Exactly solvable pieces for the SU(4) Heisenberg model on the simplex-decorated quartz net, J = (1, 1/3, 1/4, 1)

SU(4) spins, each with four colours, sit on the infinite quartz net with every site replaced by a fully connected group of sites, one for each of its bonds. Its 3D cell has twelve sites (A1 to A12), and A12(−1,−1,0) is A12 shifted by (−1,−1,0) cells. Each cell's 24 bonds form four symmetry classes:
class 1, J₁ = 1: A1–A3, A2–A9, A4–A7, A5–A11, A6–A10, A8–A12 (making dimers)
class 2, J₂ = 1/3: A1–A12, A2–A4, A3–A8, A5–A6, A7–A9, A10–A11 (making dimers)
class 3, J₃ = 1/4: A1–A8, A2–A7, A3–A12, A4–A9, A5–A10, A6–A11 (making dimers)
class 4, J₄ = 1: A1–A2, A3–A5, A4–A12(−1,−1,0), A6–A8(0,−1,0), A7–A10(−1,0,−1), A9–A11(0,0,−1) (making dimers)
H = Σ J Pᵢⱼ counts each bond once, and Pᵢⱼ swaps two sites' colours. Bound the ground-state energy per site, e.

Decimal bounds are rounded outwards (lower ones down, upper ones up). Gaps and percentages come from the printed numbers.

Let pₖ be the mean of ⟨P⟩ over class k. The classes have 1/2, 1/2, 1/2 and 1/2 bonds per site, so e = (1/2)p₁ + (1/6)p₂ + (1/8)p₃ + (1/2)p₄. An operator inequality on a small piece, averaged over its symmetry copies, constrains p₁, p₂, p₃ and p₄ in any state. Minimizing e under such constraints gives a lower bound. A piece's sites are numbered as listed. The sum C of all swaps within a set equals Σ (column − row) over the boxes of its Young diagram, which has at most four rows, and subsets' diagrams combine by the Littlewood–Richardson rule. Diagrams are given by row lengths, in the order of the C terms.

Single bonds allow −1 ≤ p₁, p₂, p₃, p₄ ≤ 1, so e ≥ −31/24, with the optimum p = (−1, −1, −1, −1).

Stars.
(a) On the four-arm star {A1, A2, A3, A8, A12}, P₁₂+P₁₃+P₁₄+P₁₅ = C(1…5) − C(2…5) has minimum −3, at [2,1³] [2,1,1] (C = −5, −2), and next −2, for example at [2,2,1] [2,2] (C = −2, 0). Its bonds 1–3 (class 1), 1–5 (class 2), 1–4 (class 3) and 1–2 (class 4) give p₁ + p₂ + p₃ + p₄ ≥ −3, which the last optimum's −4 violates.
By p₁ ≥ −1, p₂ ≥ −1, p₄ ≥ −1 and (a), e = (3/8)p₁ + (1/24)p₂ + (3/8)p₄ + (1/8)(p₁ + p₂ + p₃ + p₄) ≥ −3/8 − 1/24 − 3/8 − 3/8 = −7/6, now at p = (−1, −1, 0, −1).

Simplices gain nothing, as p = (−1, −1, 0, −1) still satisfies the one inequality kept for these pieces: p₁ + p₂ + p₃ ≥ −3, from equal weights on the triangle {A1, A8, A12}.

Complete multipartite pieces gain nothing, as p = (−1, −1, 0, −1) still satisfies all 3 inequalities kept for these pieces, which aren't listed here.

Pieces with weighted inner bonds.
(b) On the triangle {A1, A3, A12}, 2(P₁₂+P₁₃) − P₂₃ = 2C(1…3) − 3C(2,3) has minimum −3, at [1³] [1,1] (C = −3, −1) and [2,1] [2] (C = 0, 1), and next 3, for example at [2,1] [1,1] (C = 0, −1). Its bonds 1–2 (class 1), 1–3 (class 2) and 2–3 (class 3), counted with their weights, give 2p₁ + 2p₂ − p₃ ≥ −3, which the last optimum's −4 violates.
By p₁ ≥ −1, p₄ ≥ −1, (a) and (b), e = (1/3)p₁ + (13/36)p₄ + (5/36)(p₁ + p₂ + p₃ + p₄) + (1/72)(2p₁ + 2p₂ − p₃) ≥ −1/3 − 13/36 − 5/12 − 1/24 = −83/72, now at p = (−1, −2/3, −1/3, −1).

Trial states give upper bounds.
A group of n sites, antisymmetrized in n colours, has P = −1 inside. Between groups of n and m sites with s colours in common, ⟨P⟩ = s/(nm).
Colour {A1, A3, A5} with 1,2,3, {A2, A9, A11(0,0,−1)} with 1,2,4, {A4, A7, A12(−1,−1,0)} with 1,3,4 and {A6, A10, A8(0,−1,0)} with 2,3,4, and repeat in every cell. Then p₁ = (4 × (−1) + 2 × 2/9)/6 = −16/27, p₂ = 2/9, p₃ = 2/9 and p₄ = (4 × (−1) + 2 × 2/9)/6 = −16/27, so e ≤ −19/36 < −0.5277.
Colour {A1, A2, A3, A5} with 1,2,3,4, {A4, A7, A8(−1,−1,0), A12(−1,−1,0)} with 1,2,3,4 and {A6, A10, A11, A9(0,0,1)} with 1,2,3,4, and repeat in every cell. Then p₁ = (4 × (−1) + 2 × 1/4)/6 = −7/12, p₂ = (−1 + 5 × 1/4)/6 = 1/24, p₃ = (−1 + 5 × 1/4)/6 = 1/24 and p₄ = (4 × (−1) + 2 × 1/4)/6 = −7/12, so e ≤ −329/576 < −0.5711.
Random colours have e = 31/96, and the second state gains 515/576 on that.

Each row keeps the pieces above it, except in the last column. Gaps run from the exact fractions above to the −329/576 of the second state, relative to that gain.
pieces added | inequalities kept for these pieces (the strongest for each left side) | e ≥ | gap | e ≥ from these and single bonds
single bonds | 8 | −1.2917 | 81% | −1.2917
stars | 11 | −1.1667 | 67% | −1.1667
simplices | 1 | −1.1667 | 67% | −1.2917
complete multipartite pieces | 3 | −1.1667 | 67% | −1.2917
pieces with weighted inner bonds | 25 | −1.1528 | 65% | −1.2917
Of the inequalities kept in all rows together, 37 aren't printed above, as no bound in the table needs them.

So −1.1528 ≤ e ≤ −0.5711. The second state leaves slack 5/12 in p₁ ≥ −1, 5/12 in p₄ ≥ −1, 23/12 in (a) and 15/8 in (b). Multiplied by 1/3, 13/36, 5/36 and 1/72, that is 24%, 26%, 46% and 4% of the gap of 335/576. With e ≤ −329/576, single bonds and the lettered inequalities force p₁ ≤ 0.441; p₄ ≤ 0.441.

Varying J₄ alone needs no new inequality. The bound is then a broken line:
J₄ | optimal p | e ≥
0 to 5/18 | (−1, −1, −1, 0) | −19/24
5/18 to 2 | (−1, −2/3, −1/3, −1) | −47/72 − (1/2)J₄